One qubit and two modes with anisotropic coupling

With Pauli matrices X, Y, Z and untruncated oscillators a and b, in units of a's quantum,
H = Z + a†a + 2b†b + [(0.8X + 0.4iY)a† + h.c.] + [(0.5X + 0.25iY)b† + h.c.].
Bound the ground energy E from below, by sums of squares and by constraints on the ground state's moments.

Bounds are rounded outwards (lower ones down, upper ones up). Gaps and percentages come from the printed numbers, unless stated otherwise.

H is real and commutes with Z(−1)^(a†a + b†b). A Ritz state with up to 8 quanta gives E ≤ −1.56288914, which is S ≈ 0.563 below the uncoupled level at −1.000. Dropping the squares A†A with A = 0.8X + 0.4iY + a and 2A†A with A = 0.25X + 0.125iY + b leaves −0.95625 + 1.765Z, so E ≥ −2.7213, a gap of 2.1 S.

Any other squares A†A may be dropped too, if what remains acts on the qubit alone. Letting A combine a, a†, b, b† and qubit operators of the same symmetry gives −1.7089, closing 87% of that gap. Further terms in A, the best pair first:
Za and Za†: −1.5787, 99% closed (in their place, the pair with Zb would reach about −1.6614).
Zb and Zb†: −1.5691, 99% closed.

Pruned and rounded, such a certificate is H = R + Σ Qᵢⱼvᵢ†vⱼ, with Q positive semidefinite and given by its lower triangle:
v = (X, iY, a, a†, b, b†, Za, Za†),
Q = [0.68; −0.57, 0.71; 0.13, 0.04, 0.41; 0.18, −0.19, −0.02, 0.07; 0.32, 0.06, −0.06, 0.01, 1.94; 0.18, −0.19, −0.01, 0.06, 0, 0.06; −0.04, 0.26, 0.07, −0.02, 0.07, −0.03, 0.42; −0.21, 0.23, 0.02, −0.07, 0.03, −0.07, 0.02, 0.1].
Expanding reproduces H's terms with oscillators, for example:
Xa: 0.13 + 0.18 + 0.26 + 0.23 = 0.8
iYa: 0.04 − 0.21 − 0.04 − 0.19 = −0.4
Xb: 0.32 + 0.18 = 0.5
iYb: −0.06 − 0.19 = −0.25
a†a: 0.41 + 0.07 + 0.42 + 0.1 = 1
b†b: 1.94 + 0.06 = 2
a²: −0.02 + 0.02 = 0
ab: −0.01 + 0.01 = 0
b†a: −0.06 + 0.06 = 0
Za²: 0.02 − 0.02 = 0
What remains is R = −1.62, so E ≥ −1.62. This short version closes 95% of the first gap.

Allowing every A that is linear in the oscillators is the same as minimizing ⟨H⟩ over moments of degree 2 with all ⟨A†A⟩ ≥ 0, and gives −1.5691. An eigenstate also has ⟨[H, O]⟩ = 0, which that optimum violates. Of the most violated cases, these four gain most, with shares from unrounded bounds:
[H, Xa] = −0.8 + 0.4Z − Xa + 2iYa − 0.8(Za² − Za†a) − 0.5(Zab − Zb†a) has the mean 0.057. Imposed alone, it closes 16% of what is left.
[H, iYa] = 0.4 − 0.8Z + 2Xa − iYa − 1.6(Za² + Za†a) − Zab − Zb†a has the mean 0.058. Imposed alone, it closes 6.3% of what is left.
[H, Xb] = −0.5 + 0.25Z − 2Xb + 2iYb − 0.8(Zab − Za†b) − 0.5(Zb² − Zb†b) has the mean 0.022. Imposed alone, it closes 1.9% of what is left.
[H, iYb] = 0.25 − 0.5Z + 2Xb − 2iYb − 1.6(Zab + Za†b) − Zb² − Zb†b has the mean 0.021. Imposed alone, it closes 1.2% of what is left.
A ground state has ⟨O†[H, O]⟩ ≥ 0 as well, since O cannot lower its energy. The cases that limit the fourth moments are
O = a²: ⟨1.6Xa†²a + 0.8iYa†²a + 2a†²a²⟩ ≤ 0.
O = ab: ⟨0.5Xa†b†a + 0.25iYa†b†a + 0.8Xa†b†b + 0.4iYa†b†b + 3a†b†ab⟩ ≤ 0.
O = b²: ⟨Xb†²b + 0.5iYb†²b + 4b†²b²⟩ ≤ 0.

In the table O runs over the products whose commutator fits the degree, and ⟨Oᵢ†[H, Oⱼ]⟩ is a positive matrix.
constraints | moments | lower bound | gap/S | time
degree 2: squares | 17 | −1.5691 | 0.011 | 8 ms
and [H, O] | 17 | −1.5658 | 0.0052 | 8 ms
and O†[H, O] | 17 | −1.5658 | 0.0052 | 20 ms
degree 4: squares alone | 75 | −1.5691 | 0.011 | 20 ms
and O†[H, O] for O = a², ab, b² | 75 | −1.562957 | 1.2e-4 | 20 ms
and [H, O] | 75 | −1.562920 | 5.5e-5 | 30 ms
and O†[H, O] | 75 | −1.56288916 | 3.6e-8 | 60 ms
Squares of degree 4 alone gain nothing, as their quartic terms cannot cancel. The solver's residuals are bounded with the ground state's ‖aᵏψ‖ ≤ 1.2ᵏ and ‖bᵏψ‖ ≤ 0.375ᵏ, which follow from taking those powers for O. Maximizing ⟨H⟩ under the last row's constraints gives E ≤ −1.5628887 with no trial state.

With ⟨H⟩ held below the Ritz bound, the sixth row encloses these moments of the equal mixture of ground states:
moment | first row's optimum (uncertified) | proved
⟨Z⟩ | −0.714 | [−0.7231, −0.7230]
⟨Xa⟩ | −0.410 | [−0.3850, −0.3848]
⟨iYa⟩ | 0.246 | [0.2506, 0.2508]
⟨Xb⟩ | −0.179 | [−0.1725, −0.1724]
⟨iYb⟩ | 0.123 | [0.1255, 0.1257]
⟨a²⟩ | 0.230 | [0.2075, 0.2077]
⟨a†a⟩ | 0.173 | [0.1520, 0.1521]
⟨b†b⟩ | 0.032 | [0.0298, 0.0300]